The three lowest ¹P° levels of Be²⁺, with all forces screened at κ = 0.05

Two electrons move in continuous space around a fixed nucleus of charge 4. In atomic units,
H = p₁²/2 + p₂²/2 − 4exp(−0.05r₁)/r₁ − 4exp(−0.05r₂)/r₂ + exp(−0.05r₁₂)/r₁₂.
The ¹P° sector has L = 1, odd parity and symmetry in the positions of 1 and 2. Its continuum starts at E∞, the screened 1s energy of Be³⁺. Enclose its lowest levels E₁ ≤ E₂ ≤ E₃, relative to the binding energies Bₖ = E∞ − Eₖ, taking the bound on E₄ from a homotopy.

Bounds and the final ranges are rounded outwards (lower ends down, upper ends up), but Ritz values along the path to the nearest. Gaps, shortfalls and margins come from the printed numbers, unless stated otherwise.

The start. Dropping exp(−0.05r₁₂)/r₁₂ leaves H(0), two electrons in −4exp(−0.05r)/r. Counting nodes in interval arithmetic gives −7.80185964 ≤ E∞ ≤ −7.80185963. Every other orbital lies above −1.9, and twice that exceeds E∞, so below E∞ one electron stays in 1s. Screening raises a level by between 0 and 0.2:
orbital | Coulomb | screened ≥ | Coulomb + 0.2
2p | −2.00000 | −1.80611 | −1.80000
3p | −0.88889 | −0.70369 | −0.68889
4p | −0.50000 | −0.32615 | −0.30000
5p | −0.32000 | −0.15955 | −0.12000
6p | −0.22222 | −0.07672 | −0.02222
7p | −0.16327 | −0.03370 | 0.03673
8p | −0.12500 | −0.01195 | 0.07500
Adding E∞, the lowest ¹P° levels of H(0) are at least −9.6080 (1s2p), −8.5056 (1s3p), −8.1281 (1s4p), −7.9615 (1s5p), −7.8786 (1s6p), −7.8356 (1s7p) and −7.8139 (1s8p).

The homotopy. H(t) = H(0) + t exp(−0.05r₁₂)/r₁₂ increases with t, so a lower bound on a level holds for all later t. Each step picks a t at which level j is still under the known bound ρ on level j + 1, and bounds level j by Temple's inequality, Eⱼ ≥ ⟨H⟩ − σ²/(ρ − ⟨H⟩), for a function of 147 terms with variance σ². It starts from H(0)'s level 7, and rounds each bound down:
t | known | ⟨H(t)⟩ | σ² | new
0.71 | E₇ ≥ −7.8139 | −7.81522 | 1.52e-6 | E₆ ≥ −7.8164
1 | E₆ ≥ −7.8164 | −7.82830 | 4.09e-6 | E₅ ≥ −7.8287
1 | E₅ ≥ −7.8287 | −7.86583 | 1.32e-4 | E₄ ≥ −7.8694
So the index falls from 7 to 4, and that level's Ritz value at t = 1 is −7.8692.

The lowest Ritz values along the path, in the homotopy's space of 147 terms:
t | E₁ | E₂ | E₃ | E₄ | E₅
0 | −9.6080 | −8.5055 | −8.1280 | −7.9614 | −7.8786
0.25 | −9.3703 | −8.4084 | −8.0791 | −7.9345 | −7.8634
0.5 | −9.1517 | −8.3189 | −8.0343 | −7.9102 | −7.8500
0.75 | −8.9513 | −8.2370 | −7.9936 | −7.8884 | −7.8383
1 | −8.7687 | −8.1625 | −7.9570 | −7.8692 | −7.8283

Temple and Lehmann. Take the bound on E₄ as ρ = −7.8694. No level lies between E₃ and ρ, so (H − E₃)(H + 7.8694) ≥ 0. Any ψ with ⟨H⟩ < −7.8694 and variance σ² then gives E₃ ≥ ⟨H⟩ − σ²/(−7.8694 − ⟨H⟩). Temple's bound uses the third Rayleigh–Ritz function, and Lehmann's the function that maximizes the right-hand side, among
ψ = [w₂P(Ω) + w₁P(Ω − 2)] exp(−4r₁ − 0.58r₂) + w₂P(Ω − 2) exp(−6r₁ − 6r₂) + (1 ↔ 2),
where wⱼ = xⱼ + iyⱼ, and each P(n) is any polynomial of degree n in r₁, r₂, r₁₂ (absent for n < 0). The table gives the Ritz upper bound, that function's variance, the two lower bounds, and the gap from Lehmann to Ritz.
Ω | terms | Ritz | σ² | Temple | Lehmann | gap/B₃ | seconds
1 | 4 | −0.15 | 22.1 | – | – | – | 0.02
2 | 12 | −7.939 | 0.0115 | −8.11 | −7.991 | 0.34 | 0.08
3 | 28 | −7.953 | 0.0143 | −8.13 | −7.968 | 0.097 | 0.2
4 | 55 | −7.9565 | 0.00576 | −8.023 | −7.9577 | 0.0077 | 0.4
5 | 96 | −7.95695 | 0.00150 | −7.975 | −7.95759 | 0.0041 | 0.9
6 | 154 | −7.95699 | 3.50e-4 | −7.9610 | −7.95733 | 0.0022 | 2
Up to Ω = 1 the Ritz value exceeds −7.8694, so no lower bound is given. Interval arithmetic certifies −7.95733 ≤ E₃ ≤ −7.95699, and the upper bound gives the scale B₃ ≈ 0.1551.

A certificate of 10 terms:
ψ = (1 − 2.68r₂ − 0.0452r₁₂ + 1.27r₂² + 0.0198r₂r₁₂ − 0.142r₂³ − 0.00194r₂²r₁₂) w₂ exp(−4r₁ − 0.58r₂) + (−0.00967) w₁ exp(−4r₁ − 0.58r₂) + (−7.62r₂ − 6.82r₁) w₂ exp(−6r₁ − 6r₂) + (1 ↔ 2)
has ⟨H⟩ ≈ −7.9145 and σ² ≈ 0.00240. Subtracting 0.00240/0.0451 gives E₃ ≥ −7.968, which is 0.071 B₃ short of the upper bound. Refitting without each term in turn, with unrounded coefficients, multiplies the shortfall by 1.0, 1.2, 1.0, 1.7, 1.0, 2.8, 1.0, 1.0, 1.1, 1.1.

What mattered for E₃. With the space at Ω = 5 restricted in one way at a time, the unrounded bounds lie this far from the unrounded Ritz value at Ω = 6, in units of B₃:
restriction | terms | Ritz above | Lehmann below
full space | 96 | 2.5e-4 | 0.0038
without exp(−6r₁ − 6r₂) | 76 | 0.0012 | 0.0048
no r₁₂ in P | 41 | 0.0032 | 0.0048
even powers of r₁₂ in P | 60 | 0.0012 | 0.0043
P linear in r₁₂ | 68 | 3.3e-4 | 0.0040
P quadratic in r₁₂ | 84 | 2.6e-4 | 0.0039
only the factor w₂ | 76 | 3.3e-4 | 0.0039

Level 2. The lower bound on E₃, rounded down, now serves as ρ = −7.958, with
ψ = [w₂P(Ω) + w₁P(Ω − 2)] exp(−4r₁ − 1.3r₂) + w₂P(Ω − 2) exp(−6r₁ − 6r₂) + (1 ↔ 2).
Ω | terms | Ritz | σ² | Temple | Lehmann | gap/B₂ | seconds
1 | 4 | −8.054 | 0.294 | −11.2 | −8.82 | 2.1 | 0.03
2 | 12 | −8.153 | 0.0464 | −8.40 | −8.28 | 0.35 | 0.1
3 | 28 | −8.1616 | 0.0117 | −8.220 | −8.183 | 0.059 | 0.2
4 | 55 | −8.1624 | 0.00125 | −8.1686 | −8.1654 | 0.0083 | 0.4
5 | 96 | −8.16246 | 1.78e-4 | −8.16334 | −8.16283 | 0.0010 | 0.9
6 | 154 | −8.162465 | 1.454e-5 | −8.162537 | −8.162499 | 9.4e-5 | 3
So −8.162499 ≤ E₂ ≤ −8.162465, and the upper bound gives the scale B₂ ≈ 0.3606.

A certificate of 9 terms:
ψ = (1 − 0.3r₂ + 0.19r₁₂ − 0.053r₁r₂ + 0.054r₁r₁₂ − 0.073r₁₂² − 0.069r₂³ + 0.011r₂r₁₂²) w₂ exp(−4r₁ − 1.3r₂) + (0.63r₁₂) w₂ exp(−6r₁ − 6r₂) + (1 ↔ 2)
has ⟨H⟩ ≈ −8.1612 and σ² ≈ 0.00950. Subtracting 0.00950/0.2032 gives E₂ ≥ −8.208, which is 0.13 B₂ short of the upper bound. Refitted without each term in turn, the shortfall grows by factors of 4.3, 1.5, 1.8, 1.1, 1.2, 1.6, 14, 1.3, 1.2.

Where the slack in E₂ is. By quadrature, each range of the larger distance holds these shares of the Ritz function's probability and variance:
max(r₁, r₂) | probability at Ω = 5 | σ² at Ω = 2 | σ² at Ω = 5
below 0.1 | < 0.1% | 2.0% | 5.5%
0.1 to 0.7 | 1.7% | 67.0% | 51.2%
0.7 to 4 | 40.1% | 26.2% | 35.9%
4 to 10 | 58.1% | 4.8% | 7.0%
above 10 | 0.1% | < 0.1% | 0.4%

Level 1. The lower bound on E₂, rounded down, now serves as ρ = −8.163, with
ψ = [w₂P(Ω) + w₁P(Ω − 2)] exp(−4r₁ − 2.5r₂) + w₂P(Ω − 2) exp(−6r₁ − 6r₂) + (1 ↔ 2).
Ω | terms | Ritz | σ² | Temple | Lehmann | gap/B₁ | seconds
0 | 1 | −8.222 | 2.67 | −54 | −54 | 47 | 0.01
1 | 4 | −8.686 | 0.465 | −9.58 | −9.15 | 0.48 | 0.02
2 | 12 | −8.759 | 0.118 | −8.96 | −8.785 | 0.027 | 0.08
3 | 28 | −8.7678 | 0.0186 | −8.799 | −8.7705 | 0.0028 | 0.1
4 | 55 | −8.76867 | 0.00182 | −8.7717 | −8.76893 | 2.7e-4 | 0.3
5 | 96 | −8.768734 | 1.53e-4 | −8.76899 | −8.768760 | 2.7e-5 | 0.7
6 | 154 | −8.7687380 | 1.05e-5 | −8.768756 | −8.7687404 | 2.5e-6 | 2
At Ω = 2, by the unrounded values, Lehmann gives up about 0.011 in ⟨H⟩ to cut σ² from 0.118 to 0.0209. So −8.7687404 ≤ E₁ ≤ −8.7687380, and the upper bound gives the scale B₁ ≈ 0.9669.

A certificate of 8 terms:
ψ = (1 + 1.1r₂ + 0.49r₁₂ − 0.35r₁r₂ + 0.34r₁r₁₂ − 0.21r₁₂² + 0.61r₂³ + 0.043r₁₂³) w₂ exp(−4r₁ − 2.5r₂) + (1 ↔ 2)
has ⟨H⟩ ≈ −8.7659 and σ² ≈ 0.0101. Subtracting 0.0101/0.6029 gives E₁ ≥ −8.783, which is 0.015 B₁ short of the upper bound. Refitted without each term in turn, the shortfall grows by factors of 26, 9.7, 4.3, 2.2, 2.2, 1.7, 19, 1.2.

Uncertified moments of three trial functions for E₁, where a cusp is the mean logarithmic slope of ψ at contact:
function | Ritz, Ω = 2 | Lehmann, Ω = 2 | Ritz, Ω = 6
⟨r₁⟩ = ⟨r₂⟩ | 0.9882 | 0.9325 | 1.037
⟨r₁₂⟩ | 1.637 | 1.527 | 1.734
⟨1/r₁₂⟩ | 0.7706 | 0.8251 | 0.7438
cusp in r₁ (Kato's value: −4) | −4.021 | −3.999 | −4.000

What the starting level buys:
start at t = 0 | steps in t | E₄ ≥ | margin over E₃'s upper bound, in B₃
E₄ ≥ −7.9615 | none | −7.9615 | too low
E₅ ≥ −7.8786 | 0.835 | −7.8843 | 0.47
E₆ ≥ −7.8356 | 0.77, 1 | −7.8695 | 0.56
E₇ ≥ −7.8139 | 0.71, 1, 1 | −7.8694 | 0.56

What follows. One unit of energy is about 27.211 eV, and the approximate values come from the lower ends. The last 2 columns show how far each lower bound falls short of the best upper one, divided by that level's scale.
k | Bₖ | ≈ Bₖ in eV | H(0) | Lehmann
1 | 0.9668783 to 0.9668808 | 26.3 | 0.87 | 2.5e-6
2 | 0.360605 to 0.360640 | 9.81 | 0.95 | 9.4e-5
3 | 0.15513 to 0.15548 | 4.22 | 1.1 | 0.0022
The fourth ¹P° level is bound by at most 0.068.